Free energy of a mixed-spin Heisenberg cluster of six sites

Quantum spins a, b, c, d, e of size 1/2 and f of size 5/2 have H = ΣJ S·S′ = a·b + a·e + a·f + b·c + c·d + c·f + d·e + d·f + e·f. With ħ and Boltzmann's constant 1, bound F = −T ln Z at T = 2.

Bounds are rounded outwards (lower ones down, upper ones up), and the gaps between them come from the printed numbers.

There are 2⁵ × 6 = 192 states. With X = S(S + 1) = 3/4 and 35/4, the means mₙ of Hⁿ over them are m₁ = 0, m₂ = ΣJ²XX′/3 = (5×(3/4)² + 4×(3/4)×(35/4))/3 = 155/16 and, with three triangles, aef, cdf and def, m₃ = (2/3)ΣΠ(JX) − ΣJ³XX′/6 = (2/3)(3×315/64) − (465/16)/6 = 5. Exact integer traces give the next ones as 58765/256, 8445/32, 29817495/4096, 5540885/512.

Adding angular momenta, a·(b + e + f) ≥ −9/4, c·(b + d + f) ≥ −9/4 and (d·e + d·f + e·f) ≥ −13/4, so H ≥ −31/4. Parallel spins give the ceiling 25/4.

Z/192 is the mean over the spectrum of φ(x) = exp(−(1/2)x), whose derivatives alternate in sign. A Gauss, Radau or Lobatto rule replaces the spectrum by a few weighted nodes with the same first K moments. It fixes none, one or both of those two ends as nodes, and the others are the roots of an orthogonal polynomial. By Hermite's remainder it overestimates Z if it has a node at −31/4, and otherwise underestimates it.
K = 2: Radau gives (5/36) φ(−31/4) + (31/36) φ(5/4) ≈ 6.692 + 0.461, so F ≥ −14.451.
   Radau gives (125/156) φ(−31/20) + (31/156) φ(25/4) ≈ 1.739 + 0.009, so F ≤ −11.631.
K = 3: Lobatto gives 0.06444 φ(−31/4) + 0.7918 φ(−125/248) + 0.1438 φ(25/4) ≈ 3.105 + 1.019 + 0.006, so F ≥ −13.352.
   Gauss, from the roots of 496x² − 256x − 4805, gives 0.541315 φ(−2.86509) + 0.4587 φ(3.381) ≈ 2.2678 + 0.0846, so F ≤ −12.225.
K = 4: Radau, from the roots of 215760x² − 533944x − 1561945, gives 0.03400 φ(−31/4) + 0.6403 φ(−1.724) + 0.3257 φ(4.199) ≈ 1.638 + 1.516 + 0.040, so F ≥ −12.838.
   Radau, from the roots of 20752x² + 57448x − 95389, gives 0.32673 φ(−3.9361) + 0.5749 φ(1.168) + 0.09834 φ(25/4) ≈ 2.3383 + 0.3206 + 0.0043, so F ≤ −12.474.
K = 5: Lobatto, from the roots of x² + 1.120x − 5.427, gives 0.016749 φ(−31/4) + 0.42876 φ(−2.9560) + 0.4686 φ(1.836) + 0.08590 φ(25/4) ≈ 0.8070 + 1.8798 + 0.1871 + 0.0038, so F ≥ −12.629.
   Gauss, from the roots of x³ − 0.72858x² − 23.320x + 2.0582, gives 0.2269 φ(−4.525) + 0.58436 φ(0.08805) + 0.18877 φ(5.166) ≈ 2.180 + 0.559 + 0.014, so F ≤ −12.540.
K = 6: Radau, from the roots of x³ − 2.91146x² − 17.9175x + 17.8606, gives 0.01105 φ(−31/4) + 0.33126 φ(−3.5509) + 0.5144 φ(0.9051) + 0.1433 φ(5.557) ≈ 0.5324 + 1.9554 + 0.3272 + 0.0089, so F ≥ −12.592.
   Radau, from the roots of x³ + 4.032x² − 10.14x − 19.82, gives 0.1263 φ(−5.245) + 0.47176 φ(−1.430) + 0.32586 φ(2.643) + 0.076107 φ(25/4) ≈ 1.739 + 0.964 + 0.087 + 0.003, so F ≤ −12.569.

Twenty traces took <0.01 s. Gaps are relative to −T ln 192 − F, which is 2.06 at the last row's midpoint, and K = 11 is skipped.
K | F ≥ | F ≤ | gap
6 | −12.592 | −12.569 | 1.1%
7 | −12.5787 | −12.5744 | 0.21%
8 | −12.57651 | −12.57573 | 0.038%
9 | −12.57613 | −12.57599 | 0.0068%
10 | −12.576066 | −12.576044 | 0.0011%
12 | −12.57605047 | −12.57605014 | 1.6×10⁻⁵%
For the lower bound at K = 6, the bond-by-bond floor −43/4 gives −12.618, and the floor −6.72 from a certified diagonalization gives −12.584.

The susceptibility has χT = tr M²e^(−H/T)/Z, with M = ΣSᶻ. The same rules bound that trace, on the spectrum weighted by M², and it is divided by the opposite bound on Z. The mean of M² over all states is ΣX/3 = 25/6, that of M²H is (2/9)ΣJXX′ = 155/24, and higher powers of H give 1525/32, 69035/384, 1991245/1536, 38835355/6144. With K = 12:
T | F ≥ | F ≤ | χT ≥ | χT ≤
8 | −42.649 | −42.648 | 3.423 | 3.424
4 | −22.163 | −22.162 | 2.821 | 2.822
2 | −12.577 | −12.576 | 1.997 | 1.998
1 | −8.622 | −8.621 | 1.216 | 1.218
1/2 | −7.38 | −7.34 | 0.70 | 0.87